A sum of squares for two coupled anharmonic coordinates

(a) A particle in two dimensions has H = −∇² + V with V = x⁴/4 + x²y²/2 + 4y² (ħ²/2m = 1). E₀ is its lowest energy. Enclose E₀ between a sum of squares and a Gaussian.
(b) As in (a), with V = x⁴ + x²y²/2 + 4y².
(c) As in (a), with V = 4x⁴ + x²y²/2 + 4y².

Bounds are rounded outwards (lower ones down, upper ones up). Gaps and percentages come from the rounded numbers as printed.

(a) For any real vector field W, H = ΣAᵢ†Aᵢ + U with Aᵢ = ∂ᵢ + Wᵢ and U = V + div W − |W|². So E₀ ≥ min U.

W = (2x/3, 2y/3) has div W = 4/3 and |W|² = 4x²/9 + 4y²/9, so
  U = x⁴/4 + x²y²/2 − 4x²/9 + 32y²/9 + 4/3
    = (1/4)(x² − 8/9)² + x²y²/2 + 32y²/9 + 92/81
and E₀ ≥ 92/81 > 1.135.

W = (2x/3, 2y) has div W = 8/3 and |W|² = 4x²/9 + 4y², so
  U = x⁴/4 + x²y²/2 − 4x²/9 + 8/3
    = (1/4)(x² − 8/9)² + x²y²/2 + 200/81
and E₀ ≥ 200/81 > 2.469.

Upper bound. Let ψ² be Gaussian with variances (α, β) and mean 0, so that its kinetic energy is 1/(4α) + 1/(4β). Here ⟨V⟩ = 3α²/4 + αβ/2 + 4β. With α = 1/2 and β = 1/4, E₀ ≤ (1/2 + 1) + (3/16 + 1/16 + 1) = 11/4 = 2.75.

So 2.469 ≤ E₀ ≤ 2.750, a gap of 10% of the zero-point energy. Numerically (uncertified) E₀ ≈ 2.7355. On the same scale the lower bounds 1.135 and 2.469 miss it by 59% and 9.7%, and the upper by 0.53%.

(b) W = (4x/3, 4y/3) has div W = 8/3 and |W|² = 16x²/9 + 16y²/9, so
  U = x⁴ + x²y²/2 − 16x²/9 + 20y²/9 + 8/3
    = (x² − 8/9)² + x²y²/2 + 20y²/9 + 152/81
and E₀ ≥ 152/81 > 1.876.

W = (x, 2y) has div W = 3 and |W|² = x² + 4y², so
  U = x⁴ + x²y²/2 − x² + 3
    = (x² − 1/2)² + x²y²/2 + 11/4
and E₀ ≥ 11/4 = 2.75.

Upper bound. Here ⟨V⟩ = 3α² + αβ/2 + 4β. With α = 1/3 and β = 1/4, E₀ ≤ (3/4 + 1) + (1/3 + 1/24 + 1) = 25/8 = 3.125.

So 2.750 ≤ E₀ ≤ 3.125, a gap of 12% of the zero-point energy. Numerically (uncertified) E₀ ≈ 3.1042. On the same scale the lower bounds 1.876 and 2.750 miss it by 40% and 11%, and the upper by 0.67%.

(c) W = (2x, 2y) has div W = 4 and |W|² = 4x² + 4y², so
  U = 4x⁴ + x²y²/2 − 4x² + 4
    = 4(x² − 1/2)² + x²y²/2 + 3
and E₀ ≥ 3.

W = (3x/2, 2y) has div W = 7/2 and |W|² = 9x²/4 + 4y², so
  U = 4x⁴ + x²y²/2 − 9x²/4 + 7/2
    = 4(x² − 9/32)² + x²y²/2 + 815/256
and E₀ ≥ 815/256 > 3.18.

Upper bound. Here ⟨V⟩ = 12α² + αβ/2 + 4β. With α = 3/16 and β = 1/4, E₀ ≤ (4/3 + 1) + (27/64 + 3/128 + 1) = 1451/384 < 3.78.

So 3.18 ≤ E₀ ≤ 3.78, a gap of 16% of the zero-point energy. Numerically (uncertified) E₀ ≈ 3.711. On the same scale the lower bounds 3.00 and 3.18 miss it by 19% and 14%, and the upper by 1.9%.